How many s, p and d electrons does Sn³⁴⁺ have?

Sn³⁴⁺ (sulfur-like tin) has 16 electrons and a fixed nucleus, with H = Σᵢ(−½∇ᵢ² − 50/rᵢ) + W (continuum, nonrelativistic, atomic units), where W sums 1/rᵢⱼ over 120 pairs. Let n count the electrons with orbital angular momentum l. Bound ⟨n⟩ in an exact ground state, of energy E.

Bounds are rounded outwards (lower ones down, upper ones up). The gap and percentages come from the printed numbers.

The Hartree–Fock determinant [Ne] 3s² 3p⁴ ³P gives E ≤ −5113.9. So for any number t, a lower bound L on H + tn gives, in the ground state, t⟨n⟩ ≥ L − E ≥ L + 5113.9. Smearing the 16 electrons to Gaussians of width s lowers their repulsion, and their difference from a screening charge (charges q shaped like exp(−r²/a²)) has a positive Coulomb energy. Dropping that square gives Onsager's inequality W ≥ Σᵢu(rᵢ) − D, with u(r) = maxₛ[Σq erf(r/√(a² + s²))/r − 1/(√(2π)s)] and D = ΣΣqq′/√(π(a² + a′²)). That leaves independent electrons, whose lowest levels we add up. At t = 0, (q, a) = (1.9, 0.031), (6.7, 0.092), (7.3, 0.27) gives D ≤ 718.89 (the unrounded sum of self-energies near 46.5, 195, 78.7 and cross terms near 148, 57.6, 193). At a few radii, with one term for each Gaussian and the smeared electron's self-energy last, adding the terms as rounded:

r | best s | u(r) | screened charge 50 − ru
0.02 | 0.022 | 52 + 79 + 30 − 18 = 143 | 47.1
0.05 | 0.031 | 33.9 + 71.5 + 30.0 − 12.9 = 122.5 | 43.9
0.1 | 0.048 | 18.7 + 55.4 + 28.8 − 8.3 = 94.6 | 40.5
0.2 | 0.089 | 9.5 + 32.6 + 24.8 − 4.5 = 62.4 | 37.5
0.5 | 0.23 | 3.79 + 13.34 + 13.93 − 1.73 = 29.33 | 35.3

Lower bounds on the filled levels of −½∇² − 50/r + u are 1s² −1114.43, 2s² −224.48, 2p⁶ −216.36, 3s² −86.43, 3p⁴ −83.37, so E ≥ −4482.32 − 718.89 ≥ −5201.3. That gap, 87.4 or 1.7% of the upper bound's size, gets divided by t, so t can't be small, while a large t distorts the atom.

The term tn shifts every level of one l by t, so t > 0 bounds the count from below and t < 0 from above. Each time the screening is refitted and the levels are refilled. An l that the determinant leaves empty is only lowered. The table has the best t of a round series, and, if that gives information, a smaller and a larger one.

l | t | L | count
s | 70 | −4915.1 | ≥ 2.8
s | 150 | −4600.6 | ≥ 3.4
s | 300 | −4300.6 | ≥ 2.7
s | −20 | −5321.3 | ≤ 10.4
s | −50 | −5524.1 | ≤ 8.3
s | −100 | −6007.8 | ≤ 9.0
p | 50 | −4880.7 | ≥ 4.6
p | 100 | −4580.7 | ≥ 5.3
p | 200 | −4314.8 | ≥ 3.9
p | −70 | −6035.1 | ≤ 13.2
p | −150 | −6995.1 | ≤ 12.6
p | −300 | −9028.1 | ≤ 13.1
d | −50 | −5463.7 | ≤ 7.0
d | −100 | −5763.7 | ≤ 6.5
d | −200 | −6622.9 | ≤ 7.6

With the s levels lowered by 50, (q, a) = (2, 0.032), (7.5, 0.1), (6.3, 0.34) gives D ≤ 674.12 and, per electron, the lower bounds 1s² −1169.06, 2s² −277.57, 2p⁶ −219.66, 3s² −138.16, 4s² −95.97, 3p² −85.21, so H + tn ≥ −4849.90 − 674.12 ≥ −5524.1. Compared with t = 0, the filling has 2 more in 4s, with 2 fewer in 3p. Hence the s count is ≤ (−5524.1 + 5113.9)/(−50) ≤ 8.3.

With the p levels raised by 100, (q, a) = (1.9, 0.031), (7.1, 0.098), (7, 0.25) gives D ≤ 746.38 and, per electron, the lower bounds 1s² −1113.17, 2s² −222.26, 2p⁶ −114.17, 3s² −85.37, 3d⁴ −76.92, so H + tn ≥ −3834.30 − 746.38 ≥ −4580.7. Compared with t = 0, the filling has 4 more in 3d, with 4 fewer in 3p. Hence the p count is ≥ (−4580.7 + 5113.9)/100 ≥ 5.3.

With the d levels lowered by 100, (q, a) = (1.8, 0.031), (6.9, 0.098), (7.2, 0.23) gives D ≤ 749.01 and, per electron, the lower bounds 1s² −1114.10, 2s² −221.84, 2p⁶ −213.85, 3d⁶ −176.61, so H + tn ≥ −5014.64 − 749.01 ≥ −5763.7. Compared with t = 0, the filling has 6 more in 3d, with 2 fewer in 3s and 4 fewer in 3p. Hence the d count is ≤ (−5763.7 + 5113.9)/(−100) ≤ 6.5.

Taking the best rows, and that each count lies between 0 and 16:

l | determinant | certified
s | 2 + 2 + 2 | 3.4 to 8.3
p | 6 + 4 | 5.3 to 12.6
d | 0 | 0.0 to 6.5

The lower bounds account for 8.7 of the 16 electrons, or 54%. The table shows a positive mean count for s and p, and leaves that open for d.